The ²L terms of g⁷ with Coulomb repulsion in a trap: a test of Hund's first rule by pair counting

Seven electrons occupy the 18 states of one l = 4 shell, without spin–orbit coupling. With n_λ the number of pairs of orbital angular momentum λ,
H = 100 n₀ + 37 n₁ + 25 n₂ − 2 n₃ − 5 n₄ − 21 n₅ − 14 n₆ − 21 n₇ + 26 n₈,
scaled and rounded from Coulomb repulsion between nodeless oscillator orbitals, less its monopole part. Bound E, the lowest of the 36 ²L terms, and compare it with the term that Hund's rules pick.

Bounds are rounded outwards (lower ones down, upper ones up), the certificate's collected terms down, and the distance to Hund's term up. Gaps and percentages come from the printed numbers.

Hund's term ⁸K occurs once and contains the determinant with m = 4, 3, 2, 1, 0, −1, −2 up. That has n₁ = 5/3, n₃ = 35/9, n₅ = 55/9 and n₇ = 28/3, so E(⁸K) ≈ −270.44.

Minimizing ⟨H⟩ over mean n_λ ≥ 0, under conditions that every state obeys, bounds E from below. Of the 21 pairs, spin 1/2 makes Y = n₁ + n₃ + n₅ + n₇ = S(S + 1)/2 + 3·7·5/8 = 27/2 triplets. L = 8 fixes X = 2 n₁ + 6 n₂ + 12 n₃ + 20 n₄ + 30 n₅ + 42 n₆ + 56 n₇ + 72 n₈ at 72 + 7·5·20 = 772. So E ≥ −388.5, at n₅ = 23/2, n₆ = 15/2 and n₇ = 2. The squares of the charge and spin multipoles of rank k ≤ 8 can't be negative: G_k = 7 + 2 Σ R_k n_λ ≥ 0 and G′_k = 21 + 2 (Σ_(λ odd) − 3 Σ_(λ even)) R_k n_λ ≥ 0, with the 6j symbol R_k = 9(−1)^λ{4 4 λ; 4 4 k}. With v particles unpaired (the seniority), the quasi-spin Casimir gives n₀ = (7 − v)(13 − v)/36. The levels divide into 2 with v = 3, 11 with v = 5 and 23 with v = 7, so n₀ ≤ 10/9.

Each step imposes the violated condition that raises the bound most. Bounds come from the unrounded minima.
1. G₂ = 7 + (1540 n₀ + 1309 n₁ + 883 n₂ + 334 n₃ − 230 n₄ − 665 n₅ − 791 n₆ − 392 n₇ + 784 n₈)/770 is −11.7 there. Imposing G₂ ≥ 0 gives E ≥ −272.5, at n₃ ≈ 2.55, n₄ = 15/2, n₅ ≈ 0.832 and n₇ ≈ 10.11. In its place, G′₅ (which was −5.5) would give −377.5.
2. G₄ = 7 + (2002 n₀ + 1001 n₁ − 299 n₂ − 949 n₃ − 467 n₄ + 581 n₅ + 721 n₆ − 784 n₇ + 196 n₈)/1001 is −6.4 there. Imposing G₄ ≥ 0 gives E ≥ −241.8, at n₂ ≈ 2.85, n₄ ≈ 3.94, n₅ ≈ 4.22, n₆ ≈ 0.710 and n₇ ≈ 9.28. In its place, G′₃ (which was −8.8) would give −265.0.
Now all 16 hold. For a certificate, subtract the conditions with rounded multipliers, collect terms, and give all 21 pairs the lowest coefficient:
H ≥ H − 20.05 G₂ − 4.967 G₄ + 9.742 (Y − 27/2) + 0.01295 (X − 772)
≥ −316.634 + 49.966 n₀ + 7.715 n₁ + 3.568 n₂ + 3.909 n₃ + 3.565 n₄ + 3.563 n₅ + 3.563 n₆ + 3.564 n₇ + 5.545 n₈
≥ −316.634 + 21·3.563 ≥ −241.9. The unrounded certificate, which isn't printed, proves the stronger −241.8.

The best ²L vector in 286 determinants, with n_λ ≈ 0.10, 1.02, 0.76, 2.35, 2.21, 3.55, 3.37, 6.58, 1.06, gives E ≤ −181.3. Its excess of 60.6 over −241.9 comes from the certificate's terms (multiplier times value in the unrounded state), led by 20.05·1.36 for G₂ (45%), 4.967·4.27 for G₄ (35%), 46.403·0.101 for n₀ (8%), 4.152·1.02 for n₁ (7%) and 1.982·1.06 for n₈ (3%). The linear program (3 ms) leaves a gap of 68% of 89.2, that vector's distance to ⁸K. For O cubic in the fermion operators, O†O + OO† ≥ 0 has no three-body part. These T1 and T2 conditions (0.1 s) raise the bound to −214.2 (gap 37%).
So 56.2 ≤ E − E(⁸K) ≤ 89.2, with the lower bound from the run with T1 and T2, whose own certificate isn't printed. The ²L terms obey Hund's first rule, as is proved from step 2 on.

Lower and upper bounds on the lowest term of each of these types, measured from ⁸K:
term | how many | linear program | + T1, T2 | at most
²G | 37 | 29.4 | 58.7 | 87.4
²H | 39 | 29.2 | 56.7 | 97.4
²I | 40 | 29.0 | 55.7 | 91.7
²K | 39 | 28.8 | 55.8 | 92.7
²L | 36 | 28.6 | 56.2 | 89.2
²M | 32 | 28.4 | 56.6 | 94.2
²N | 27 | 28.2 | 57.1 | 85.1
²O | 22 | 28.5 | 57.7 | 84.9
²Q | 17 | 28.8 | 58.5 | 91.5